Lowest level of a polyomino of 19 squares with free, repulsive and attractive walls

· · · · A B C
D E F G H · ·
· · · I J · ·
K L M N O P ·
Q · · R S · ·

In the union of these 19 unit squares, a particle has the energy ∫|∇ψ|² + ∮αψ², so that ∂ψ/∂n + αψ = 0 on the boundary. Here α = −1.5 along the bottom of DEF, the left of I and the top of P; α = 3 along the bottom of RS, the left of A and the right of C; and α = 0 (free, or Neumann) on every other wall. Bound the lowest eigenvalue λ, in the continuum, and decide its sign. Then bound the probabilities of some well-occupied squares.

Bounds, including those on probabilities, are rounded outwards (lower ones down, upper ones up). Gaps and the probabilities' ranges come from the printed numbers.

A constant ψ gives λ ≤ (3×4 − 1.5×5)/19 = 9/38. Along a straight run of squares, the energy per unit probability is at least the lowest level of an interval with the same length and end coefficients.

direction | runs | length | α at the ends | level ≥
along x | ABC | 3 | 3, 3 | 0.7411
along x | DEFGH | 5 | 0, 0 | 0
along x | IJ | 2 | −1.5, 0 | −2.2718
along x | KLMNOP | 6 | 0, 0 | 0
along x | Q | 1 | 0, 0 | 0
along x | RS | 2 | 0, 0 | 0
along y | AHJOS | 5 | 0, 3 | 0.0867
along y | B, C, L, M | 1 | 0, 0 | 0
along y | D, E, F, P | 1 | −1.5, 0 | −2.6303
along y | GINR | 4 | 0, 3 | 0.1314
along y | KQ | 2 | 0, 0 | 0

No square's two runs are cheaper than D's, so slicing gives λ ≥ −2.6303.

From above, try a piecewise bilinear ψ with these corner values:

 ·  ·  ·  ·  0  0  0  0
 7  6  4  2  0  0  0  0
18 16 11  3  0  0  ·  ·
 0  0  0  1  0  0  0  ·
 0  0  0  0  0  0  0  ·
 0  0  ·  0  0  0  ·  ·

Summed over A to S, ∫|∇ψ|² = (0 + 0 + 0 + 676 + 516 + 282 + 40 + 0 + 34 + 0 + 0 + 0 + 4 + 4 + 0 + 0 + 0 + 0 + 0)/6 = 778/3 and ∫ψ² = (0 + 0 + 0 + 5308 + 3336 + 1032 + 76 + 0 + 52 + 0 + 0 + 0 + 4 + 4 + 0 + 0 + 0 + 0 + 0)/36 = 2453/9. The integral of ψ² is 1597/3 where α = −1.5 and 0 where α = 3. So λ ≤ −9705/4906 ≤ −1.978.

Hersch's method gives each shared edge its own number p, and adds p∫ψ² over that edge to the energy on one side and −p∫ψ² on the other, which changes nothing in total. Each square then separates into intervals with these Robin coefficients at their ends (α at walls), and λ is at least the lowest square's level. The table gives each interval's two coefficients and its ground state, with rounded constants and coordinates measured within the square, and adds up the exact levels, each rounded down.

square | x ends: ground state | y ends: ground state | level ≥
A | (3, 1.562): sin(1.76x + 0.53) | (−2.313, 0): cosh(2.36(1−y)) | 3.1116 − 5.5462 = −2.4346
B | (−1.562, 1.604): sinh(1.56(1−x) + 2.1) | (0, 0): 1 | −2.4339
C | (−1.604, 3): sinh(1.56(1−x) + 0.58) | (0, 0): 1 | −2.4332
D | (0, 0.208): cos(0.441x) | (−1.5, 0): cosh(1.62(1−y)) | 0.1943 − 2.6303 = −2.4360
E | (−0.208, 0.536): cos(0.441x + 0.44) | (−1.5, 0): cosh(1.62(1−y)) | 0.1949 − 2.6303 = −2.4354
F | (−0.536, 1.75): sin(0.442(1−x) + 0.25) | (−1.5, 0): cosh(1.62(1−y)) | 0.1957 − 2.6303 = −2.4346
G | (−1.75, 2.015): sinh(1.74(1−x) + 1.3) | (0.761, 0): cos(0.776(1−y)) | −3.0354 + 0.6018 = −2.4336
H | (−2.015, 0): cosh(2.08(1−x)) | (0.484, 2.313): sin(1.37(1−y) + 0.54) | −4.3224 + 1.8869 = −2.4355
I | (−1.5, 1.4): cosh(1.51(1−x) + 1.7) | (2.156, −0.761): sinh(0.410y + 0.19) | −2.2662 − 0.1684 = −2.4346
J | (−1.4, 0): cosh(1.54(1−x)) | (0.777, −0.484): sinh(0.275y + 0.37) | −2.3594 − 0.0758 = −2.4352
K | (0, −1.748): cosh(1.84x) | (1.428, 0): cos(0.973(1−y)) | −3.3809 + 0.9463 = −2.4346
L | (1.748, −1.568): sinh(1.56x + 1.4) | (0, 0): 1 | −2.4341
M | (1.568, −1.561): sinh(1.56x + 3.0) | (0, 0): 1 | −2.4358
N | (1.561, 1.254): cos(1.50x − 0.80) | (1.592, −2.156): cosh(2.16y + 0.94) | 2.2529 − 4.6859 = −2.4330
O | (−1.254, −0.208): cosh(1.45(1−x) − 0.14) | (1.616, −0.777): sinh(0.572y + 0.37) | −2.1081 − 0.3271 = −2.4352
P | (0.208, 0): cos(0.441(1−x)) | (0, −1.5): cosh(1.62y) | 0.1943 − 2.6303 = −2.4360
Q | (0, 0): 1 | (0, −1.428): cosh(1.56y) | −2.4335
R | (0, −0.042): cosh(0.206x) | (3, −1.592): sinh(1.55y + 0.57) | −0.0426 − 2.3916 = −2.4342
S | (0.042, 0): cos(0.204(1−x)) | (3, −1.616): sinh(1.57y + 0.58) | 0.0414 − 2.4750 = −2.4336

Hence λ ≥ −2.4360, set by D and P. Subdividing tightens this. Each row below uses the optimal p on its grid for the lower bound, and Rayleigh–Ritz with piecewise biquadratic functions for the upper one. The best trial state's kinetic energy is 1.73. Graded parts grow as 1:3:5:… from both ends.

parts per side | numbers p | functions | lower | upper | gap/kinetic energy | time
1 | 21 | 111 | −2.4356 | −2.4133 | 1.3% | 10 ms
2 equal | 118 | 373 | −2.4300 | −2.4243 | 0.33% | 20 ms
4 graded | 540 | 1353 | −2.4273 | −2.4258 | 0.087% | 50 ms
8 graded | 2296 | 5137 | −2.42646 | −2.42611 | 0.020% | 0.2 s
16 graded | 9456 | 20001 | −2.426233 | −2.426146 | 0.0050% | 1.0 s

The attraction pulls λ below zero, which the bilinear trial state is the first to prove.

Add a potential ±v where the ground state has probability P. As a trial state it gives λ(±v) ≤ λ ± vP, so with λ ≤ −2.426146, Hersch's lower bounds on λ(+v) and λ(−v) confine P.

place | v | λ(+v) ≥ | λ(−v) ≥ | proved range of P | best trial state
D | 0.05 | −2.399903 | −2.453254 | 52.4% to 54.3% | 53.4%
E | 0.05 | −2.409183 | −2.443628 | 33.9% to 35.0% | 34.4%
F | 0.05 | −2.420858 | −2.431904 | 10.5% to 11.6% | 11.0%